Onsager's bound for 9 line charges in an anisotropic harmonic trap

9 classical line charges (or point vortices) move in a plane: 6 of kind A (charge q = 1) and 3 of kind B (charge q = 6). A pair at distance r has the energy −qq′ ln r, and the trap gives each particle q(x² + 6y²)/2. Enclose the lowest energy E₀.

Bounds are rounded outwards (lower ones down, upper ones up). Gaps come from the printed bounds.

Onsager's idea is to smear each charge over a disc of radius a. By Newton's theorem that can only lower the repulsions, and it adds the self-energy q²(1/8 − ½ ln a). The result is a charged fluid, whose energy is convex in its density, so it can't lie below the fluid's equilibrium.

The fluid. A uniform ellipse with charge Q = 24 and semi-axes X, Y has the inner field 2Q(x/X, y/Y)/(X + Y). To cancel the trap it needs X(X + Y) = 48 and Y(X + Y) = 8. So (X + Y)² = 56, X = 6.4143 and Y = 1.069. Its energy is Q²[3/8 − ½ ln((X + Y)/2)] = 576[3/8 − ¼ ln(14)] = −164.0243.

Smearing also raises a particle's trap energy by (7/8)qa². The two costs are least at a² = (2/7)q, when the disc has the fluid's density, and then total q²(3/8 − ½ ln a). The table uses the unrounded a.
kind | a | cost each | cost in all
A | 0.5345 | 0.688191 | 4.1291
B | 1.3093 | 8.649031 | 25.9471
Subtracting 30.0762 gives E₀ ≥ −194.11.

The best of 300 numerical descents gives −194.11 ≤ E₀ ≤ −192.80. Smearing adds 8.143 to each of its second moments Σqx², which the table compares with the fluid's.
axis | fluid's edge | farthest particle | fluid's moment | crystal's | smeared crystal's
x | 6.41 | 5.67 | 246.9 | 227.8 | 235.9
y | 1.07 | 0.36 | 6.857 | 0.5288 | 8.672

Overlapping discs account for 1.8% of the gap (uncertified, from unrounded values): 4 AA pairs within 1.07, the closest at 0.78 (1.8%) and 2 BB pairs within 2.62, the closest at 2.58 (under 0.1%). The rest is the smeared crystal's energy above the fluid's. Relative to Σq² = 114, the gap is 1.1%. Other shapes, each at its best size, do no better:
smearing | lower bound | gap
hollow rings | −199.61 | 6.0%
Gaussian clouds | −196.31 | 3.1%
discs of one radius, 1.165 | −198.08 | 4.6%